Choosing N-representability conditions beyond P, Q and G: one C–C π bond and two C–C σ bonds of the singlet [CH]C=C(C)C with its C3–C5 bond stretched to 1.70 Å

The singlet C₅H₈ (SMILES [CH]C=C(C)C, with its heavy atoms numbered from the left), with its C3–C5 bond stretched from 1.49 to 1.70 Å. Bond lengths in Å: C2–C3 1.37; C3–C4 1.49. We keep 6 electrons in 6 localized RHF/6-31G orbitals, and freeze the other 32. Filled in the mean field: 1 = σ(C3–C4), 2 = σ(C3–C5), 3 = π(C2–C3). Empty: 4 = π*(C2–C3), 5 = σ*(C3–C5), 6 = σ*(C3–C4).

H = Σ h_pq E_pq + ½ Σ (pq|rs)(E_pq E_rs − δ_qr E_ps), where E_pq = a_p†a_q + b_p†b_q, and a and b annihilate up and down electrons. Our bounds are for this finite model, defined by these rounded integrals, with h_pq = h_qp, (pq|rs) = (qp|rs) = (rs|pq) and all others zero. Repulsion integrals under 10 were replaced by their mean field. All energies are in millihartree.
h11 = −2884, h22 = −2641, h33 = −2062, h44 = −2092, h55 = −1964, h66 = −1876, h12 = −132, h13 = 9, h15 = −34, h16 = −304, h23 = −7, h25 = −357, h26 = −45, h34 = 333, h46 = 11, h56 = −9
(11|11) = 705, (11|22) = 388, (11|33) = 328, (11|44) = 431, (11|55) = 397, (11|66) = 641, (22|22) = 627, (22|33) = 308, (22|44) = 403, (22|55) = 591, (22|66) = 387, (33|33) = 422, (33|44) = 427, (33|55) = 308, (33|66) = 323, (44|44) = 506, (44|55) = 407, (44|66) = 427, (55|55) = 602, (55|66) = 398, (66|66) = 633
(12|12) = 16, (13|13) = 12, (14|14) = 27, (15|15) = 19, (16|16) = 153, (23|23) = 11, (24|24) = 25, (25|25) = 157, (26|26) = 18, (34|34) = 116, (45|45) = 23, (46|46) = 25, (56|56) = 21
(11|12) = 11, (11|15) = −11, (11|16) = 18, (11|25) = 108, (11|26) = 30, (11|34) = −103, (22|12) = 21, (22|15) = 29, (22|16) = 90, (22|25) = 19, (22|34) = −94, (33|16) = 59, (33|25) = 68, (33|34) = 31, (33|56) = −19, (44|12) = 11, (44|16) = 97, (44|25) = 108, (44|34) = −40, (44|56) = −15, (55|12) = 15, (55|15) = 23, (55|16) = 97, (55|34) = −95, (66|15) = −12, (66|25) = 111, (66|26) = 22, (66|34) = −99
(12|15) = 15, (12|16) = 15, (12|25) = 12, (12|26) = 12, (12|34) = −11, (12|56) = 13, (13|14) = −17, (13|46) = −16, (14|24) = 15, (14|36) = −14, (14|45) = 12, (14|46) = 24, (15|26) = 11, (15|56) = 16, (16|25) = 45, (16|34) = −37, (16|56) = −12, (23|24) = −15, (23|45) = −14, (24|35) = −13, (24|45) = 22, (24|46) = 12, (25|34) = −38, (25|56) = −10, (26|56) = 17, (35|45) = −12, (36|46) = −13

How cheaply can we bound the energy E of the lowest singlet to within 0.4? The variational 2-RDM (two-electron reduced density matrix) lower bound, or bootstrap, is a semidefinite program. Its unknowns are the one- and two-body moments (expectation values), and it minimizes ⟨H⟩ under conditions that the true state meets. The moments that it finds, the minimizer, need not be those of any state. They can be taken real, and averaged over spin rotations. We start with the sum rules ⟨N⟩ = 6, ⟨E_pq N⟩ = 6⟨E_pq⟩ and ⟨S²⟩ = 0, and with ⟨O†O⟩ ≥ 0 for every O that removes two electrons (the P condition), adds two (Q) or moves one (G). At each step we try further conditions, going on to larger ones, up to a limit, if none gains much. We shortlist them by their results, and from that list keep the cheapest that meets the target, or else the cheapest that gains at least half as much as the best.

For orbital 1, say, α1 = a1†a1, β1 = b1†b1, α1′ = 1 − α1, n1 = E11, m1 = 2 − n1, S1 is its spin, and z1, s1 and d1 project on zero, single and double occupation. A configuration lists the number of electrons in each orbital. The upper bound comes from a trial state, here the lowest singlet eigenvector, at −9458.562. Its main configurations, with their weights rounded down, are 222000 95.1%, 220200 2.2%, 202020 1.1%, 022002 0.56%, 211110 0.25%, 221100 0.18%. Numbers are computed in floating point unless they are called proved. Proved bounds are rounded outwards. Unproved energies and gains can be off by 1 in their last digit, as we round them so that they add up. Working uses the printed numbers, an expectation value given without working uses the unrounded moments, and a 0 may be a small number rounded.

Step 1. P, Q and G give −9464.250, which leaves a gap of 5.688. We show a few of the moments, rounded, in units of 10⁻⁴. We mostly pick ones that differ a lot from the trial state's, or that a test below depends on.
moment | meaning | trial state | minimizer
d4 | π*(C2–C3) doubly occupied | 233 | 277
m2m3 | holes in σ(C3–C5) times holes in π(C2–C3) | 42 | 141
m2n4 | holes in σ(C3–C5) times electrons in π*(C2–C3) | 52 | 155
n4n5 | electrons in π*(C2–C3) times electrons in σ*(C3–C5) | 42 | 150
E52² | a pair from σ(C3–C5) to σ*(C3–C5) | −2177 | −2327
E61² | a pair from σ(C3–C4) to σ*(C3–C4) | −1536 | −1716
E32E54 | electrons from σ(C3–C5) to π(C2–C3) and from π*(C2–C3) to σ*(C3–C5) | 266 | 347
Against the trial state, the minimizer changes the terms of H that move no electrons by +6.78. Among the others, it saves most on moving a pair from σ(C3–C4) to σ*(C3–C4) (−2.76), then a pair from σ(C3–C5) to σ*(C3–C5) (−2.36), then a pair from π(C2–C3) to π*(C2–C3) (−2.07).
With K = n4 + n5 + n6 electrons excited, ⟨K(K − 1)⟩/⟨K⟩ would be 1 for double excitations alone. It is 1.04 in the trial state and 1.50 in the minimizer, whose excitations come in larger bunches.

Erdahl's T1 condition is ⟨O†O + OO†⟩ ≥ 0 for any sum O of products of three annihilators. The three-body terms cancel. T2 is like T1, but for products of a creator followed by two annihilators. The negative eigenvalues of the whole T1 matrix, over spin orbitals, add up to −1089 in those units, with most weight on products of the orbitals 234 (9%), 245 (8%), 134 (7%) and 235 (7%). Those of T2 add up to −5275, led by 4†34 (4%), 3†25 (4%), 5†34 (3%) and 4†25 (3%).

To find the numbered tests, we scan thousands of simple inequalities at the minimizer, and pick a few that it breaks, favouring short ones with a large estimated gain. For contrast, we sometimes add one that it meets.

(1) Let T = S1 + S3 + S4, the spin of σ(C3–C4), π(C2–C3) and π*(C2–C3), and X = s3 − s1 − s4. If just 3 is singly occupied, X = 1 and a spin is left over, so T² ≥ ¾. Otherwise X ≤ 0. So T² ≥ ¾X.
⟨T² − ¾X⟩ = ⟨(3/2) s1 + (3/2) s4 + 2 S1·S3 + 2 S1·S4 + 2 S3·S4⟩ = (3/2)(15) + (3/2)(29) + 2(−9) + 2(4) + 2(−22) = 12, so it holds. The trial state gives 76.

(2) This tests the amplitude for moving two electrons from σ(C3–C5) and π*(C2–C3) to π(C2–C3) and σ*(C3–C5) with the T2 operators u = b4†a3a4, v = b5†a3a5 and w = b5†a2a4, writing (u,v) for ⟨u†v + vu†⟩.
(u,u) = ⟨α3α4β4′ + α3′α4′β4⟩ = ⟨α4 − α3′α4 + α3′β4 − α4β4⟩ = 292 − 289 + 274 − 277 = 0
(v,v) = ⟨α3α5β5′ + α3′α5′β5⟩ = ⟨α5 − α3′α5 + α3′β5 − α5β5⟩ = 156 − 34 + 36 − 147 = 11
(w,w) = ⟨α2α4β5′ + α2′α4′β5⟩ = ⟨α4 − α2′α4 + α2′β5 − α4β5⟩ = 292 − 37 + 147 − 39 = 363
(u,v) = ⟨−a4†b5†b4a5⟩ = −2
(u,w) = ⟨−a3†b5†b4a2⟩ = −80
(v,w) = ⟨a3†a5†a4a2⟩ = 94
For O = 2u − 2v + w, (O,O) = 4(0) + 4(11) + 363 − 8(−2) + 4(−80) − 4(94) = −273, which is impossible. The trial state gives 76.

(3) This tests the amplitude for moving two electrons from σ(C3–C5) and π*(C2–C3) to π(C2–C3) and σ*(C3–C5) with the T1 operators u = a2a4b5, v = a2b4a5 and w = a3a5b5.
(u,u) = ⟨α2α4β5 + α2′α4′β5′⟩ = ⟨α2′ − α2′α4 − α2′β5 + α4β5⟩ = 156 − 37 − 147 + 39 = 11
(v,v) = ⟨α2β4α5 + α2′β4′α5′⟩ = ⟨α2′ − α2′β4 − α2′α5 + β4α5⟩ = 156 − 40 − 155 + 39 = 0
(w,w) = ⟨α3α5β5 + α3′α5′β5′⟩ = ⟨α3′ − α3′α5 − α3′β5 + α5β5⟩ = 291 − 34 − 36 + 147 = 368
(u,v) = ⟨−a4†b5†b4a5⟩ = −2
(u,w) = ⟨a3†a5†a4a2⟩ = 94
(v,w) = ⟨−a3†b5†b4a2⟩ = −80
For O = 2u − 2v − w, (O,O) = 4(11) + 4(0) + 368 − 8(−2) − 4(94) + 4(−80) = −268, which is impossible. The trial state gives 55. Mixing in 268/323 ≈ 83% of the trial state would repair it, so alone it can close at most that much of the gap.

T2′ extends T2 by letting each of its two squares add its own single annihilators, on any of the same orbitals, to O. Braces limit O to some orbitals. Three sets in braces give the orbitals for each of O's three factors. Doublet or quartet limits O to that spin. We can ask that a few orbitals have a positive reduced density matrix, with only the electron numbers and spins that the other orbitals can complete. Its higher moments are new unknowns, shared with any other condition on those orbitals.
A condition's cost is its number of Lagrange multipliers: one for an equation or inequality, and r(r + 1)/2 for each spin block with r rows, which makes 2034 for P, Q and G. Its least eigenvalue is that of its matrix at the current minimizer, in the moments' units, with a row for each distinct product of operators. Its gain is the rise in the bound when we add it and solve again. A density matrix has a row for each allowed state. Higher moments are chosen to make the least eigenvalue as large as possible, even where kept conditions share them.
To search for good orbitals for a type of condition, we estimate the gains of many choices, solve with up to three of the most promising, and list the best. Other candidates may just take the orbitals of a numbered test. In all we solve with 15 conditions, and list 8.
condition | cost | least eigenvalue | gain
(3) alone | 1 | – | 0.770
(3) with any coefficients | 6 | −31 | 0.807
(2) with any coefficients | 6 | −31 | 0.920
density matrix of {3,4} | 15 | −0.84 | 0.050
T1 on {1,2,6} | 37 | −7.2 | 0.185
T2′ on {1,2}†{2}{5} | 58 | −7.5 | 0.091
T2′ on {3,4} | 81 | −3.3 | 0.022
quartet T1 | 210 | −10 | 0.289
We keep (3) alone, and the gap falls to 4.918.

Step 2.
moment | meaning | trial state | minimizer
z1 | σ(C3–C4) empty | 62 | 82
m1n4 | holes in σ(C3–C4) times electrons in π*(C2–C3) | 36 | 134
m1n6 | holes in σ(C3–C4) times electrons in σ*(C3–C4) | 269 | 341
n4n5 | electrons in π*(C2–C3) times electrons in σ*(C3–C5) | 42 | 138
E61² | a pair from σ(C3–C4) to σ*(C3–C4) | −1536 | −1714
⟨K(K − 1)⟩/⟨K⟩ is 1.43, against 1.04 in the trial state.

The negative eigenvalues of T1 add up to −985, led by 146 (13%), 235 (12%), 134 (7%) and 234 (7%). Those of T2 add up to −4450, led by 3†16 (5%), 4†25 (5%), 4†34 (4%) and 3†34 (3%).

(4) This tests the amplitude for moving two electrons from σ(C3–C4) and π*(C2–C3) to π(C2–C3) and σ*(C3–C4) with the T1 operators u = a1b4a6, v = a1a4b6 and w = a3a6b6.
(u,u) = ⟨α1β4α6 + α1′β4′α6′⟩ = ⟨α1′ − α1′β4 − α1′α6 + β4α6⟩ = 92 − 36 − 89 + 24 = −9, which is already impossible
(v,v) = ⟨α1α4β6 + α1′α4′β6′⟩ = ⟨α1′ − α1′α4 − α1′β6 + α4β6⟩ = 92 − 31 − 82 + 24 = 3
(w,w) = ⟨α3α6β6 + α3′α6′β6′⟩ = ⟨α3′ − α3′α6 − α3′β6 + α6β6⟩ = 290 − 15 − 17 + 82 = 340
(u,v) = ⟨−a4†b6†b4a6⟩ = −5
(u,w) = ⟨−a3†b6†b4a1⟩ = −62
(v,w) = ⟨a3†a6†a4a1⟩ = 72
For O = 4u − v + w, (O,O) = 16(−9) + 3 + 340 − 8(−5) + 8(−62) − 2(72) = −401, which is impossible. The trial state gives 72. So alone it can close at most 401/473 ≈ 85% of the gap.

(5) This tests the amplitude for moving two electrons from σ(C3–C4) and π*(C2–C3) to π(C2–C3) and σ*(C3–C4) with the T2 operators u = b1†a1a6, v = b2†a3a4 and w = b3†a1a4.
(u,u) = ⟨α1β1′α6 + α1′β1α6′⟩ = ⟨α1′ − α1′β1′ − α1′α6 + β1′α6⟩ = 92 − 82 − 89 + 82 = 3
(v,v) = ⟨β2′α3α4 + β2α3′α4′⟩ = ⟨α3′ − β2′α3′ + β2′α4 − α3′α4⟩ = 290 − 27 + 31 − 288 = 6
(w,w) = ⟨α1β3′α4 + α1′β3α4′⟩ = ⟨α1′ − α1′β3′ − α1′α4 + β3′α4⟩ = 92 − 29 − 31 + 271 = 303
(u,v) = 0
(u,w) = ⟨−a6†b3†b1a4⟩ = −62
(v,w) = ⟨−a3†b3†b2a1⟩ = −38
For O = 4u + 2v + w, (O,O) = 16(3) + 4(6) + 303 + 16(0) + 8(−62) + 4(−38) = −273, which is impossible. The trial state gives 84. So alone it can close at most 273/357 ≈ 76% of the gap.

We solve with 19 conditions, and list 9.
condition | cost | least eigenvalue | gain
(4) alone | 1 | – | 0.493
(5) alone | 1 | – | 0.498
(4) with any coefficients | 6 | −23 | 0.520
(5) with any coefficients | 6 | −14 | 0.540
quartet T1 on {1,2,3,4,5} | 55 | −12 | 0.354
quartet T2 on {1,3,4,6}†{1,6}{3,6} | 78 | −19 | 0.880
T2′ on {3,5} | 81 | −4.2 | 0.002
T1 on {1,3,4,6} | 220 | −29 | 1.318
T2′ on {3,4}†{1,6}{1,4,6} | 321 | −27 | 0.700
We keep quartet T2 on {1,3,4,6}†{1,6}{3,6}, and the gap falls to 4.038.

Step 3.
moment | meaning | trial state | minimizer
z2 | σ(C3–C5) empty | 123 | 134
m2n4 | holes in σ(C3–C5) times electrons in π*(C2–C3) | 52 | 133
n4n5 | electrons in π*(C2–C3) times electrons in σ*(C3–C5) | 42 | 132
S2·S4 | spin correlation of σ(C3–C5) and π*(C2–C3) | 4 | 15
E43² | a pair from π(C2–C3) to π*(C2–C3) | −2970 | −3091
⟨K(K − 1)⟩/⟨K⟩ is 1.43, against 1.04 in the trial state.

The negative eigenvalues of T1 add up to −890, led by 234 (9%), 235 (8%), 146 (8%) and 245 (7%). Those of T2 add up to −4109, led by 4†34 (4%), 3†25 (4%), 4†25 (4%) and 3†34 (3%).

(6) The spin of π*(C2–C3) can couple to σ(C3–C5) only while that holds one electron, and S2·S4 is −¾ in a singlet and ¼ in a triplet. So S2·S4 ≤ ¼ s2.
⟨¼ s2 − S2·S4⟩ = ¼(33) − 15 = −6.75, which is impossible. The trial state gives 6.1.

We solve with 21 conditions, and list 12.
condition | cost | least eigenvalue | gain
(6) for every choice of orbitals | 30 | – | 0.045
T2′ on {2}†{2}{3,4} | 58 | −15 | 0.041
T2′ on {2,4} | 81 | −12 | 0.034
density matrix of {1,2,5} | 105 | −1.2 | 0.354
quartet T1 | 210 | −9.7 | 0.138
T1 on {1,3,4,6} | 220 | −16 | 0.572
T1 on {1,2,3,4} | 220 | −24 | 0.902
density matrices of all pairs | 225 | −3.4 | 0.079
quartet T2 on {1,2,3,4}†{2,4,5}{3,4,5} | 300 | −21 | 0.734
density matrices of {1,2,5}, {2,3,4} and {2,4,5} | 315 | −1.9 | 0.772
T2′ on {3,4}†{2,5}{1,2,4,5} | 650 | −22 | 0.505
T2 on {1,3,4}†{4,5}{2,3,5} | 681 | −27 | 0.617
We keep T1 on {1,2,3,4}, and the gap falls to 3.136.

Step 4.
moment | meaning | trial state | minimizer
m1n4 | holes in σ(C3–C4) times electrons in π*(C2–C3) | 36 | 95
m1n6 | holes in σ(C3–C4) times electrons in σ*(C3–C4) | 269 | 300
n5n6 | electrons in σ*(C3–C5) times electrons in σ*(C3–C4) | 18 | 71
E43² | a pair from π(C2–C3) to π*(C2–C3) | −2970 | −3118
E52² | a pair from σ(C3–C5) to σ*(C3–C5) | −2177 | −2248
Against the trial state, the minimizer changes the terms of H that move no electrons by +4.47. Among the others, it saves most on moving a pair from π(C2–C3) to π*(C2–C3) (−1.71), then a pair from σ(C3–C5) to σ*(C3–C5) (−1.12), then a pair from σ(C3–C4) to σ*(C3–C4) (−0.91).
⟨K(K − 1)⟩/⟨K⟩ is 1.31, against 1.04 in the trial state.

The negative eigenvalues of T1 add up to −642, led by 146 (10%), 235 (9%), 245 (8%) and 345 (7%). Those of T2 add up to −2922, led by 4†34 (4%), 3†16 (3%), 4†25 (3%) and 3†25 (3%).

(7) This tests the amplitude for moving two electrons from σ(C3–C4) and π*(C2–C3) to π(C2–C3) and σ*(C3–C4) with the T1 operators u = a1b4a6, v = a2b4a5, w = a3a6b6 and x = a3a5b5.
(u,u) = ⟨α1β4α6 + α1′β4′α6′⟩ = ⟨α1′ − α1′β4 − α1′α6 + β4α6⟩ = 85 − 25 − 79 + 20 = 1
(v,v) = ⟨α2β4α5 + α2′β4′α5′⟩ = ⟨α2′ − α2′β4 − α2′α5 + β4α5⟩ = 152 − 23 − 145 + 21 = 5
(w,w) = ⟨α3α6β6 + α3′α6′β6′⟩ = ⟨α3′ − α3′α6 − α3′β6 + α6β6⟩ = 281 − 18 − 20 + 66 = 309
(x,x) = ⟨α3α5β5 + α3′α5′β5′⟩ = ⟨α3′ − α3′α5 − α3′β5 + α5β5⟩ = 281 − 18 − 21 + 135 = 377
(u,v) = ⟨a1†a6†a5a2⟩ = −3
(u,w) = ⟨−a3†b6†b4a1⟩ = −54
(u,x) = 0
(v,w) = 0
(v,x) = ⟨−a3†b5†b4a2⟩ = −54
(w,x) = ⟨a6†b6†b5a5⟩ = 26
For O = 12u + 6v + 2w + x, (O,O) = 144(1) + 36(5) + 4(309) + 377 + 144(−3) + 48(−54) + 24(0) + 24(0) + 12(−54) + 4(26) = −1631, which is impossible. The trial state gives 326. So alone it can close at most 1631/1957 ≈ 83% of the gap.

We solve with 23 conditions, and list 9.
condition | cost | least eigenvalue | gain
(7) alone | 1 | – | 0.312
density matrix of {1,2,6} | 105 | −0.58 | 0.184
T2′ on {3,4}†{4}{1,6} | 146 | −22 | 0.087
quartet T2 on {1,2,5,6} | 300 | −12 | 0.426
T2′ on {1,2,6} | 606 | −8.4 | 0.102
quartet T2 on {1,2,4,5}†{1,3,4,6}{2,3,4,6} | 820 | −13 | 0.588
T1 on {1,2,4,5,6} | 875 | −16 | 0.900
density matrices of {1,2,4,6} and {1,2,5,6} | 1720 | −0.62 | 1.707
quartet T2 on {1,2,3,4}†{1,3,4,5,6}{2,3,4,5,6} | 1830 | −20 | 1.797
We keep T1 on {1,2,4,5,6}, and the gap falls to 2.236.

Step 5. The unit is now 10⁻⁵.
moment | meaning | trial state | minimizer
d4 | π*(C2–C3) doubly occupied | 2331 | 2634
m1n4 | holes in σ(C3–C4) times electrons in π*(C2–C3) | 356 | 1143
n4n6 | electrons in π*(C2–C3) times electrons in σ*(C3–C4) | 256 | 914
E43² | a pair from π(C2–C3) to π*(C2–C3) | −29703 | −31119
E31E64 | electrons from σ(C3–C4) to π(C2–C3) and from π*(C2–C3) to σ*(C3–C4) | 1949 | 2485
⟨K(K − 1)⟩/⟨K⟩ is 1.30, against 1.04 in the trial state.

The negative eigenvalues of T1 add up to −4180, led by 134 (10%), 146 (9%), 234 (8%) and 346 (7%). Those of T2 add up to −20682, led by 4†34 (6%), 3†34 (4%), 2†34 (3%) and 4†25 (3%).

(8) This tests the amplitude for moving two electrons from σ(C3–C5) and π*(C2–C3) to π(C2–C3) and σ*(C3–C5) with the T2 operators u = b4†a3a4, v = b5†a2a4 and w = b6†a1a4.
(u,u) = ⟨α3α4β4′ + α3′α4′β4⟩ = ⟨α4 − α3′α4 + α3′β4 − α4β4⟩ = 2863 − 2752 + 2599 − 2634 = 76
(v,v) = ⟨α2α4β5′ + α2′α4′β5⟩ = ⟨α4 − α2′α4 + α2′β5 − α4β5⟩ = 2863 − 221 + 1318 − 278 = 3682
(w,w) = ⟨α1α4β6′ + α1′α4′β6⟩ = ⟨α4 − α1′α4 + α1′β6 − α4β6⟩ = 2863 − 277 + 693 − 246 = 3033
(u,v) = ⟨−a3†b5†b4a2⟩ = −640
(u,w) = ⟨−a3†b6†b4a1⟩ = −559
(v,w) = ⟨−a2†b6†b5a1⟩ = 323
For O = 6u + v + w, (O,O) = 36(76) + 3682 + 3033 + 12(−640) + 12(−559) + 2(323) = −4291, which is impossible. The trial state gives 867.

(9) This tests the amplitude for moving two electrons from σ(C3–C4) and π*(C2–C3) to π(C2–C3) and σ*(C3–C4) with the T1 operators u = a1b4a6, v = a3a6b6 and w = a1a2b4.
(u,u) = ⟨α1β4α6 + α1′β4′α6′⟩ = ⟨α1′ − α1′β4 − α1′α6 + β4α6⟩ = 850 − 294 − 766 + 246 = 36
(v,v) = ⟨α3α6β6 + α3′α6′β6′⟩ = ⟨α3′ − α3′α6 − α3′β6 + α6β6⟩ = 2813 − 194 − 197 + 632 = 3054
(w,w) = ⟨α1α2β4 + α1′α2′β4′⟩ = ⟨β4 + α1′α2′ − α1′β4 − α2′β4⟩ = 2863 + 94 − 294 − 264 = 2399
(u,v) = ⟨−a3†b6†b4a1⟩ = −559
(u,w) = ⟨a6†a2α1′ − a6†a2β4⟩ = 5 − 120 = −115
(v,w) = 0
For O = 19u + 3v + w, (O,O) = 361(36) + 9(3054) + 2399 + 114(−559) + 38(−115) + 6(0) = −25215, which is impossible. The trial state gives 11158.

(10) W = S1·S2 − 3 S1·S5 vanishes unless σ(C3–C4) has an unpaired electron. If only orbital 2 has one too, W ≥ −¾, and if only 5 has, W ≥ −¾. If both have, W is −½ in the quartet and ½ ± ½√13 in the doublets. So, rounding down, W ≥ −(11/8) s1.
⟨(11/8) s1 + S1·S2 − 3 S1·S5⟩ = (11/8)(322) + (−151) − 3(83) ≈ 43, so it holds. The trial state gives 286.

We solve with 13 conditions, and list 9.
condition | cost | least eigenvalue | gain
(9) with any coefficients | 6 | −70 | 0.270
(8) with any coefficients | 6 | −112 | 0.516
T1 on {1,3}{2,6}{4,6} | 126 | −137 | 0.359
T2 on {4,5,6}†{4}{1,2,3} | 216 | −114 | 0.522
density matrices of all pairs | 225 | −3.0 | 0.001
T2′ on {3,4}†{1,6}{3,4} | 336 | −341 | 0.508
T2′ on {1,2,5} | 606 | −49 | 0.039
quartet T2 on {1,3,4,6}†{1,3,4,5,6}{2,3,4,5,6} | 1830 | −172 | 1.106
quartet T2 on {1,2,3,4}†{1,3,4,5,6}{2,3,4,5,6} | 1830 | −205 | 1.208
We keep quartet T2 on {1,2,3,4}†{1,3,4,5,6}{2,3,4,5,6}, and the gap falls to 1.028.

Step 6.
moment | meaning | trial state | minimizer
m1m2 | holes in σ(C3–C4) times holes in σ(C3–C5) | 206 | 547
m2n4 | holes in σ(C3–C5) times electrons in π*(C2–C3) | 519 | 672
m2n5 | holes in σ(C3–C5) times electrons in σ*(C3–C5) | 5226 | 5391
S5·S6 | spin correlation of σ*(C3–C5) and σ*(C3–C4) | −60 | −111
E52E43 | electrons from σ(C3–C5) to σ*(C3–C5) and from π(C2–C3) to π*(C2–C3) | 6963 | 7489

The negative eigenvalues of T1 add up to −864, led by 234 (12%), 146 (11%), 245 (11%) and 156 (9%). Those of T2 add up to −4852, led by 4†34 (10%), 5†34 (5%), 6†34 (4%) and 4†44 (3%).

(11) This tests the amplitude for moving two electrons from σ(C3–C5) and π*(C2–C3) to π(C2–C3) and σ*(C3–C5) with the T1 operators u = a2b4a5, v = a2a4b5, w = a3a5b5 and x = a1a2b4.
(u,u) = ⟨α2β4α5 + α2′β4′α5′⟩ = ⟨α2′ − α2′β4 − α2′α5 + β4α5⟩ = 96
(v,v) = ⟨α2α4β5 + α2′α4′β5′⟩ = ⟨α2′ − α2′α4 − α2′β5 + α4β5⟩ = 221
(w,w) = ⟨α3α5β5 + α3′α5′β5′⟩ = ⟨α3′ − α3′α5 − α3′β5 + α5β5⟩ = 3685
(x,x) = ⟨α1α2β4 + α1′α2′β4′⟩ = ⟨β4 + α1′α2′ − α1′β4 − α2′β4⟩ = 2466
(u,v) = ⟨−a4†b5†b4a5⟩ = −113
(u,w) = ⟨−a3†b5†b4a2⟩ = −604
(u,x) = ⟨−a5†a1α2′ + a5†a1β4⟩ = 148
(v,w) = ⟨a3†a5†a4a2⟩ = 830
(v,x) = ⟨−a4†b5†b4a1⟩ = −1
(w,x) = 0
For O = 16u − 6v + 4w − x, (O,O) = 256(96) + 36(221) + 16(3685) + 2466 − 192(−113) + 128(−604) − 32(148) − 48(830) + 12(−1) − 8(0) = −6246, which is impossible. The trial state gives 8715. So alone it can close at most 6246/14961 ≈ 42% of the gap.

We solve with 15 conditions, and list 10.
condition | cost | least eigenvalue | gain
(11) alone | 1 | – | 0.021
T1 on {1,5}{2,3}{4,5} | 126 | −26 | 0.031
quartet T1 | 210 | −1.1 | 0.000
T2′ on {1,2,3} | 606 | 33 | 0.000
density matrix of {1,2,5,6} | 860 | −2.2 | 0.319
T2′ on {1,2,3,4,5}†{4,5,6}{4,5,6} | 1773 | −59 | 0.355
quartet T2 on {1,2,5,6}†{1,3,4,5,6}{2,3,4,5,6} | 1830 | −26 | 0.167
all of T1 | 2695 | −101 | 0.370
T2′ on {1,4,5,6}†{1,2,3,4}{1,4,5,6} | 9128 | −83 | 0.323
T2′ on {1,2,3,4,5}†{1,2,4,5,6}{1,2,3,4,5,6} | 20428 | −192 | 0.889
We keep T2′ on {1,2,3,4,5}†{1,2,4,5,6}{1,2,3,4,5,6}, and the gap falls to 0.139.

These six additions cost 23432, and meet the target. Leaving out each addition in turn would lose 0.000, 0.000, 0.000, 0.005, 0.000 and 0.889. So quartet T2 on {1,2,3,4}†{1,3,4,5,6}{2,3,4,5,6}, the costliest that the target can spare, could now be dropped, which would save 1830 and leave a gap of 0.139. For comparison, P, Q and G would leave 0.796 with all of T1 at a cost of 2695, or 0.069 with all of T2′ at a cost of 30201.

For the conditions that we kept, the Lagrange multipliers write H as a constant plus terms with nonnegative expectation values (a sum-of-squares certificate, too long to print). Rounding them and the trial state, checking in exact arithmetic and rounding the result outwards proves −9458.702 ≤ E ≤ −9458.562.
Evaluating the certificate in the trial state shows where the remaining gap is, rounded so as to add up: 0.004 in P, 0.005 in Q, 0.045 in G, 0.005 in T1 on {1,2,4,5,6} and 0.080 in T2′ on {1,2,3,4,5}†{1,2,4,5,6}{1,2,3,4,5,6}. The other conditions have under 0.001 each.